Adsorbed layer on the centred square lattice, with V₁, V₂′, V₃, ε_A and ε_B

The infinite centred square lattice consists of the integer points (x, y), of type A where x + y is even and B where it is odd, with metric R² = x² + y². Each site has an occupation n = 0 or 1, and H = Σ V nᵢnⱼ, counting each pair once, with couplings labelled by symmetry class. A particle also costs ε_A on type A and ε_B on type B. The particles model adatoms on the top (A) and hollow (B) sites of an fcc(100) face, ignoring any lower symmetry of the substrate.

class | R² | example | pairs per site
1 | 1 | (0,0) to (1,0), A–B | 2
2′ | 2 | (1,0) to (0,1), B–B | 1
3 | 4 | (0,0) to (2,0), A–A | 1

Bound the least energy per site E₀ at each coverage θ from 0 to 1, for (V₁, V₂′, V₃, ε_A, ε_B) = (3, 1, 1, 2, 0), (6, −1, 1, 0, 3), (6, 2, 1, 0, 5), (20, 2, 9, 0, 19), (12, 8, 4, 0, 5) and (6, 1, 1, 1, 0).

With spatial averages θ = ⟨n⟩ and P = ⟨nᵢnⱼ⟩, the energy per site is E = 2V₁P₁ + V₂′P₂′ + V₃P₃ + (1/2)ε_A θ_A + (1/2)ε_B θ_B. An inequality that holds in every state of a small cluster can be averaged over all the cluster's symmetry images. That makes it a linear constraint on these moments in any configuration, periodic or not. Below, a, b, c, … are the values on a cluster's sites, in order, and brackets give the classes of their pairs. Coexisting domains of two structures attain the chord between their points (θ, E). Kanamori's method proves a chord to be E₀ by writing E minus the chord as a sum of nonnegative terms. Overall θ = (θ_A + θ_B)/2.

For (3, 1, 1, 2, 0), E = θ_A + 6P₁ + P₂′ + P₃. A search of periodic cells suggests these structures, with moments (θ_A, θ_B, P₁, P₂′, P₃):
I: the empty lattice; (0, 0, 0, 0, 0); θ = 0, E = 0
II: particles only at (1,0), with periods (2,0), (0,2) (4-site √2×√2 cell); (0, 1/2, 0, 0, 0); θ = 1/4, E = 0
III: vacancies on type A and particles on type B; (0, 1, 0, 1, 0); θ = 1/2, E = 1
IV: vacancies only where x − y ≡ 0 mod 4 (4-site cell); (1/2, 1, 1/2, 1, 0); θ = 3/4, E = 9/2
V: the full lattice; (1, 1, 1, 1, 1); θ = 1, E = 9

Chord I–II is exact, as E = θ_A + 6P₁ + P₂′ + P₃ ≥ 0.
On the right triangle a (0,0), b (1,0), c (0,1) [types ABB; ab, ac in class 1; bc in 2′], the integer N = a+b+c has ⟨N⟩ = θ_A + 2θ_B and ⟨N²⟩ = θ_A + 2θ_B + 4P₁ + 2P₂′, so (N−1)(N−2) ≥ 0 gives L₁ = 1 − θ_A − 2θ_B + 2P₁ + P₂′ ≥ 0.
Chord II–III is exact, as E − (4θ − 1) = L₁ + 4P₁ + P₃ ≥ 0.
On (0,0), (1,0) [types AB; in class 1], L₂ = ⟨(1−a)(1−b)⟩ = 1 − θ_A − θ_B + P₁ ≥ 0.
On (1,0), (0,1) [types BB; in class 2′], L₃ = ⟨(1−a)(1−b)⟩ = 1 − 2θ_B + P₂′ ≥ 0.
On the straight row a (0,0), b (1,0), c (2,0) [types ABA; ab, bc in 1; ac in 3], (a+b+c−1)(a+b+c−2) ≥ 0 gives L₄ = 1 − 2θ_A − θ_B + 2P₁ + P₃ ≥ 0.
Chord III–IV is exact, as E − (14θ − 6) = 4L₂ + L₃ + L₄ ≥ 0.
On (0,0), (2,0) [types AA; in class 3], L₅ = ⟨(1−a)(1−b)⟩ = 1 − 2θ_A + P₃ ≥ 0.
Chord IV–V is exact, as E − (18θ − 9) = 6L₂ + L₃ + L₅ + (1 − θ_B) ≥ 0.

So at chemical potential μ the ground state has θ = 1/4 for 0 < μ < 4, θ = 1/2 for 4 < μ < 14 and θ = 3/4 for 14 < μ < 18. A linear program at fixed θ also bounds E₀, starting from the range that the one-site moments leave each term alone (Fréchet's inequalities). The table gives its bound at the θ of II, III and IV as larger clusters are admitted, and the worst gap there, relative to the 3/2 by which III beats a random arrangement with the same θ, which has E = 5/2.

θ | 1/4 | 1/2 | 3/4 | gap
each term alone (Fréchet) | 0 | 1/2 | 9/2 | 33%
plus L on ≤ 3 sites | 0 | 1 | 9/2 | 0

For (6, −1, 1, 0, 3), E = (3/2)θ_B + 12P₁ − P₂′ + P₃. The candidates are:
I: θ = 0, E = 0
VI: particles only where x − y ≡ 0 mod 4 (4-site cell); (1/2, 0, 0, 0, 0); θ = 1/4, E = 0
III: θ = 1/2, E = 1/2
IV: θ = 3/4, E = 13/2
V: θ = 1, E = 27/2

On the sites of L₃, L₆ = ⟨b(1−a)⟩ = θ_B − P₂′ ≥ 0.
Chord I–VI is exact, as E = L₆ + (1/2)θ_B + 12P₁ + P₃ ≥ 0.
Chord VI–III is exact, as E − (2θ − 1/2) = (1/2)L₄ + L₆ + 11P₁ + (1/2)P₃ ≥ 0.
Chord III–IV is exact, as E − (24θ − 23/2) = 11L₂ + (1/2)L₄ + L₆ + (1/2)P₃ ≥ 0.
Chord IV–V is exact, as E − (28θ − 29/2) = 12L₂ + L₅ + (1/2)(1 − θ_B) + (1 − P₂′) ≥ 0.
So θ = 1/4 for 0 < μ < 2, θ = 1/2 for 2 < μ < 24 and θ = 3/4 for 24 < μ < 28. At θ = 1/2 the linear program's bound, with Fréchet's inequalities always kept, drops from 1/2 to 1/4 without L₄. No other single L matters there.

For (6, 2, 1, 0, 5), E = (5/2)θ_B + 12P₁ + 2P₂′ + P₃. The candidates are:
I: θ = 0, E = 0
VI: θ = 1/4, E = 0
VII: particles on type A and vacancies on type B; (1, 0, 0, 0, 1); θ = 1/2, E = 1
VIII: vacancies only at (1,0), with periods (2,0), (0,2) (4-site √2×√2 cell); (1, 1/2, 1/2, 0, 1); θ = 3/4, E = 33/4
V: θ = 1, E = 35/2

Chord I–VI is exact, as E = (5/2)θ_B + 12P₁ + 2P₂′ + P₃ ≥ 0.
Chord VI–VII is exact, as E − (4θ − 1) = L₅ + (1/2)θ_B + 12P₁ + 2P₂′ ≥ 0.
Chord VII–VIII is exact, as E − (29θ − 27/2) = 2L₁ + 8L₂ + L₅ + (5/2)(1 − θ_A) ≥ 0.
Chord VIII–V is exact, as E − (37θ − 39/2) = 12L₂ + 2L₃ + L₅ + (9/2)(1 − θ_A) ≥ 0.
So θ = 1/4 for 0 < μ < 4, θ = 1/2 for 4 < μ < 29 and θ = 3/4 for 29 < μ < 37.

For (20, 2, 9, 0, 19), E = (19/2)θ_B + 40P₁ + 2P₂′ + 9P₃. The candidates are:
I: θ = 0, E = 0
VI: θ = 1/4, E = 0
VII: θ = 1/2, E = 9
IX: vacancies only where x − y ≡ 0 mod 3 (6-site cell); (2/3, 2/3, 1/3, 1/2, 1/3); θ = 2/3, E = 71/3
IV: θ = 3/4, E = 63/2
V: θ = 1, E = 121/2

Chord I–VI is exact, as E = (19/2)θ_B + 40P₁ + 2P₂′ + 9P₃ ≥ 0.
Chord VI–VII is exact, as E − (36θ − 9) = (17/2)L₄ + (1/2)L₅ + 23P₁ + 2P₂′ ≥ 0.
On a (0,0), b (1,0), c (2,0), d (0,1), e (1,1) [types ABABA], add these lines, whose means follow the arrows:
  −3e − 4a → −7θ_A
  −4(b + d) → −8θ_B
  2(ab + ad + be + de) → 8P₁
  2bd → 2P₂′
  ac → P₃
  ae − ce → 0, in a further class 2, with R² = 2
Over 2⁵ states the least sum is −6, so L₇ = 6 − 7θ_A − 8θ_B + 8P₁ + 2P₂′ + P₃ ≥ 0.
Chord VII–IX is exact, as E − (88θ − 35) = 21L₂ + (11/2)L₄ + (5/2)L₅ + L₇ ≥ 0.
On a (0,0), b (1,0), c (2,0), d (0,1), e (0,2), f (2,2) [types ABABAA], add:
  2f − 6(c + e) − 12a → −22θ_A
  −10(b + d) → −20θ_B
  6(ab + ad) + 2(bc + de) → 16P₁
  6bd → 6P₂′
  3(ac + ae) + cf + ef → 8P₃
  2(be + cd) − 2(bf + df) → 0, in a further class 4, with R² = 5
  ce − af → 0, in a further class 5, with R² = 8
Over 2⁶ states the least sum is −17, so L₈ = 17 − 22θ_A − 20θ_B + 16P₁ + 6P₂′ + 8P₃ ≥ 0.
Chord IX–IV is exact, as E − (94θ − 39) = 27L₂ + (23/6)L₄ + (5/2)L₅ + (1/3)L₈ ≥ 0.
Chord IV–V is exact, as E − (116θ − 111/2) = 40L₂ + 2L₃ + 9L₅ + (9/2)(1 − θ_B) ≥ 0.
So θ = 1/4 for 0 < μ < 36, θ = 1/2 for 36 < μ < 88, θ = 2/3 for 88 < μ < 94 and θ = 3/4 for 94 < μ < 116. At θ = 1/2 the linear program's bound drops from 9 to 33/4 without L₄. No other single L matters there.

For (12, 8, 4, 0, 5), E = (5/2)θ_B + 24P₁ + 8P₂′ + 4P₃. The candidates are:
I: θ = 0, E = 0
VI: θ = 1/4, E = 0
X: particles only at (1,−1), (0,0), (−1,1), (1,1), (2,2), (0,3), with periods (3,3), (3,−3) (18-site 3×3 cell); (5/9, 1/9, 0, 0, 2/9); θ = 1/3, E = 7/6
VII: θ = 1/2, E = 4
VIII: θ = 3/4, E = 69/4
V: θ = 1, E = 77/2

Chord I–VI is exact, as E = (5/2)θ_B + 24P₁ + 8P₂′ + 4P₃ ≥ 0.
On a (0,−1), b (1,−1), c (−1,0), d (0,0), e (1,0), f (2,0), g (0,1), k (1,1) [types BABABABA], add:
  −2(b + f + k) → −6θ_A
  2c − 2(a + g) − 3e → −5θ_B
  3(be + ek) + 2(cd + ef) + ab + ad + dg + gk → 14P₁
  2(ae + eg) → 4P₂′
  3bk + df → 4P₃
  bf + fk − (bd + dk) → 0, in class 2
  ag − ce → 0, in a further class 3′, with R² = 4
  af + ak + bg + fg − 2(bc + ck) → 0, in class 4
Over 2⁸ states the least sum is −3, so L₉ = 3 − 6θ_A − 5θ_B + 14P₁ + 4P₂′ + 4P₃ ≥ 0.
Chord VI–X is exact, as E − (14θ − 7/2) = 2L₄ + (1/2)L₉ + 13P₁ + 6P₂′ ≥ 0.
On a (0,0), b (1,0), c (2,0), d (0,1), e (1,1), f (2,1), g (1,2) [types ABABABB], add:
  −2e − 4(a + c) → −10θ_A
  −3(d + f) − 6b → −12θ_B
  5(ab + bc) + 3(ad + cf) + 2(be + de + ef + eg) → 24P₁
  3(bd + bf) + dg + fg → 8P₂′
  4ac → 4P₃
  af + cd − (ag + cg) → 0, in class 4
Over 2⁷ states the least sum is −6, so L₁₀ = 3 − 5θ_A − 6θ_B + 12P₁ + 4P₂′ + 2P₃ ≥ 0.
Chord X–VII is exact, as E − (17θ − 9/2) = 3L₄ + (1/2)L₁₀ + 12P₁ + 6P₂′ ≥ 0.
Chord VII–VIII is exact, as E − (53θ − 45/2) = 8L₁ + 8L₂ + 4L₅ + (5/2)(1 − θ_A) ≥ 0.
Chord VIII–V is exact, as E − (85θ − 93/2) = 24L₂ + 8L₃ + 4L₅ + (21/2)(1 − θ_A) ≥ 0.
So θ = 1/4 for 0 < μ < 14, θ = 1/3 for 14 < μ < 17, θ = 1/2 for 17 < μ < 53 and θ = 3/4 for 53 < μ < 85.

For (6, 1, 1, 1, 0), E = (1/2)θ_A + 12P₁ + P₂′ + P₃. The candidates are:
I: θ = 0, E = 0
II: θ = 1/4, E = 0
III: θ = 1/2, E = 1
XI: vacancies only at (1,−1), (0,0), (−1,1), (1,1), (2,2), (0,3), with periods (3,3), (3,−3) (18-site 3×3 cell); (4/9, 8/9, 1/3, 7/9, 1/9); θ = 2/3, E = 46/9
IV: θ = 3/4, E = 29/4
V: θ = 1, E = 29/2

Chord I–II is exact, as E = (1/2)θ_A + 12P₁ + P₂′ + P₃ ≥ 0.
On the sites of L₇, add:
  −e − 2a → −3θ_A
  −2(b + d) → −4θ_B
  2(ab + ad + be + de) → 8P₁
  2bd → 2P₂′
  ac → P₃
  ae − ce → 0, in class 2
Over 2⁵ states the least sum is −2, so L₁₁ = 2 − 3θ_A − 4θ_B + 8P₁ + 2P₂′ + P₃ ≥ 0.
Chord II–III is exact, as E − (4θ − 1) = (1/2)L₁₁ + 8P₁ + (1/2)P₃ ≥ 0.
On a (0,−1), b (−1,0), c (0,0), d (1,0), e (2,0), f (0,1), g (2,1) [types BBABABB], add:
  −4e − 7c → −11θ_A
  −3(a + b) − 5f − 7d → −18θ_B
  3(cd + cf) + 2(de + eg) + ac + bc → 12P₁
  3df + ab + ad + bf → 6P₂′
  2ce → 2P₃
  af + bd − 2fg → 0, in class 3′
Over 2⁷ states the least sum is −12, so L₁₂ = 12 − 11θ_A − 18θ_B + 12P₁ + 6P₂′ + 2P₃ ≥ 0.
Chord III–XI is exact, as E − ((74/3)θ − 34/3) = (26/3)L₂ + (2/3)L₄ + (1/6)L₁₂ ≥ 0.
On the sites of L₉, add:
  −3d − 4(b + k) − 5f → −16θ_A
  c − 5(a + g) − 8e → −17θ_B
  3(be + ek) + 2(cd + ef) + ab + ad + dg + gk → 14P₁
  2(ae + eg) → 4P₂′
  3bk + df → 4P₃
  bf + fk − (bd + dk) → 0, in class 2
  ag − ce → 0, in class 3′
  af + ak + bg + fg − 2(bc + ck) → 0, in class 4
Over 2⁸ states the least sum is −14, so L₁₃ = 14 − 16θ_A − 17θ_B + 14P₁ + 4P₂′ + 4P₃ ≥ 0.
Chord XI–IV is exact, as E − ((77/3)θ − 12) = 9L₂ + (1/3)L₃ + (1/3)L₄ + (1/6)L₁₃ ≥ 0.
Chord IV–V is exact, as E − (29θ − 29/2) = 12L₂ + L₃ + L₅ + (1/2)(1 − θ_B) ≥ 0.
So θ = 1/4 for 0 < μ < 4, θ = 1/2 for 4 < μ < 74/3, θ = 2/3 for 74/3 < μ < 77/3 and θ = 3/4 for 77/3 < μ < 29.

The searches whose results were kept took 1 s.